Lower bounds from spin-reflection positivity for a C₁₂H₁₂ non-Kekulé diradical with one hexagon in the Pariser–Parr–Pople model

The molecule is C₁₂H₁₂, with the SMILES [CH2]C(=C)C=C1C=C([CH2])C=CC1=C. Its 12 carbons, numbered in that order, have one π orbital each, and the 12 bonds are 1–2–3, 4–5–6–7–8, 9–10–11–12, 2–4, 5–11 and 7–9. The Hamiltonian is H = −t Σ hᵢⱼ + U Σ nᵢ↑nᵢ↓ + Σ Vᵢⱼ(nᵢ − 1)(nⱼ − 1), where hᵢⱼ = Σσ (c†ᵢσ cⱼσ + h.c.) hops along a bond. Here t = 2.4 eV and U = 11.26 eV. The geometry is idealized as flat, with bonds of 1.4 Å, regular rings, radial bonds from the rings and 120° angles in the chains; 1–2–4–5 and 2–4–5–11 are trans. The last sum has each pair of atoms once. At r Å apart, Vᵢⱼ is Ohno's form U/√(1 + (Ur/14.4)²) rounded to 0.01 eV, which at the shortest distances gives 7.59 eV at 1.40 Å, 5.25 eV at 2.425 Å and 4.68 eV at 2.80 Å.

E(M) is the lowest energy of this finite lattice model with 12 π electrons and Sᶻ = M, that is, with total spin at least M. We certify these energies and the spin gap.

Bounds are rounded outwards (lower ones down, upper ones up), unless marked ≈. Differences and percentages come from the printed numbers, and errors marked < are rounded up.

Atoms 1, 3, 4, 6, 8, 9 and 11 form one sublattice, against five in the other, and we start from half the difference, M = 1. Exchange particles and holes for the down spins, with a sign on one sublattice. A state becomes a 792×792 matrix W, indexed by the occupations a of seven up electrons and b of seven down holes. H acts as L(W) = TW + WT + D∘W, where T is the spinless hopping, ∘ multiplies entries, and D(a, b) = ½Σᵢⱼ Vᵢⱼ(aᵢ − bᵢ)(aⱼ − bⱼ) with Vᵢᵢ = 11.26 eV. Moving one electron from atom 1 to 2 costs D = 11.26 − 7.59 = 3.67 eV. The matrix V has no eigenvalue below 1.66 eV, so the cross term −a·Vb is minus a Gram matrix.

Replacing a Hermitian W by |W| can't raise that term and changes no other, so some lowest state has W₀ ⪰ 0 (Lieb). If W ≻ 0 and L(W) ⪰ eW, then E(1) tr(W₀W) = tr(W₀L(W)) ≥ e tr(W₀W). This matrix form of Barta's bound needs only 792×792 factorizations for 627,264 amplitudes. The Hückel levels are ±5.493, ±4.302, ±3.540, ±2.646, ±0.952 and 0 (twice) eV. W = 1 has L(W) = 2T, so the lowest seven give e ≈ 2×(−16.933) = −33.866 eV. The best determinant found gives −22.89044 eV and a converged Lanczos vector −24.16238 eV. Errors below are measured from the latter, as shares of the correlation energy between the two, 1.27194 eV.

The matrix exp(−βT) is a projected spin-density-wave state, and multiplying its entries by exp(−gD), a Jastrow factor, keeps it positive (β and g are in 1/eV). With tr W² = 1 and δ = 10⁻⁷ added to the diagonal, the largest e and the Rayleigh quotient bracket E(1) (a dash is below −100):

β | g = 0 | g = 0.02 | g = 0.05 | g = 0.07 | g = 0.1
0.3 | [−36, −21.7] | [−26.9, −21.5] | [−26.2, −20.9] | [−26.4, −20.3] | [−27.0, −19.4]
0.5 | [–, −22.8] | [−73, −23.1] | [−28.0, −23.19] | [−25.3, −23.0] | [−25.8, −22.6]
0.7 | [–, −22.7] | [–, −23.19] | [−40, −23.60] | [−27.3, −23.67] | [−26.0, −23.51]
1.5 | [–, −22.0] | [–, −22.7] | [−70, −23.52] | [−51, −23.78] | [−41, −23.90]
3 | [–, −21.7] | [–, −22.5] | [–, −23.34] | [−96, −23.66] | [−88, −23.84]
10 | [–, −21.6] | [–, −22.4] | [–, −23.27] | [–, −23.59] | [–, −23.79]

The best lower bound here, at β = 0.5 and g = 0.07, errs by 89%, and the best upper bound, at β = 1.5 and g = 0.1, by 21%. The latter state's own lower bound is worse than that of W = 1. Lanczos vectors grown from W = 1 needn't be positive, so δ is tuned for their lower bounds.

steps | least eigenvalue of W | δ | E(1) ≥ | error | E(1) ≤ | error
4 | −0.03 | 0.1 | −28.91 | 373% | −19.416 | 373%
8 | −0.009 | 0.1 | −25.79 | 128% | −23.504 | 52%
12 | −0.008 | 0.1 | −27.74 | 281% | −23.959 | 16%
16 | −0.003 | 0.1 | −28.74 | 360% | −24.120 | 3.3%
24 | −0.0009 | 0.01 | −26.88 | 214% | −24.1611 | 0.10%
32 | −6×10⁻⁵ | 3×10⁻⁴ | −24.79 | 49% | −24.16233 | 0.0039%
48 | −4×10⁻⁶ | 3×10⁻⁵ | −24.186 | 1.9% | −24.16238 | <0.0008%

After 117 Lanczos steps, W's eigenvalues begin 0.892, 0.274, 0.187, 0.134 and 0.123, and 10 of the 792 are below 10⁻⁷. With δ = 10⁻⁹ it proves −24.16239 ≤ E(1) ≤ −24.16238 eV, in 12 s. Other sectors go the same way.

M | size of W | free electrons | E(M) ≥ | E(M) ≤ | E(M) − E(M − 1)
0 | 924 | −33.866 | −24.1624 | −24.1623 | –
1 | 792 | −33.866 | −24.1624 | −24.1623 | [−0.0001, 0.0001]
2 | 495 | −31.962 | −23.0037 | −23.0036 | [1.1586, 1.1588]
3 | 220 | −26.670 | −19.0331 | −19.0330 | [3.9705, 3.9707]
4 | 66 | −19.590 | −13.4554 | −13.4553 | [5.5776, 5.5778]
5 | 12 | −10.986 | −7.3509 | −7.3508 | [6.1044, 6.1046]
6 | 1 | 0.000 | 0.0000 | 0.0000 | [7.3508, 7.3509]

So E(1) belongs to a triplet, no state lies more than 0.0001 eV below it, and the lowest state of higher spin is 1.1586 to 1.1588 eV above it, against 1.904 eV for free electrons.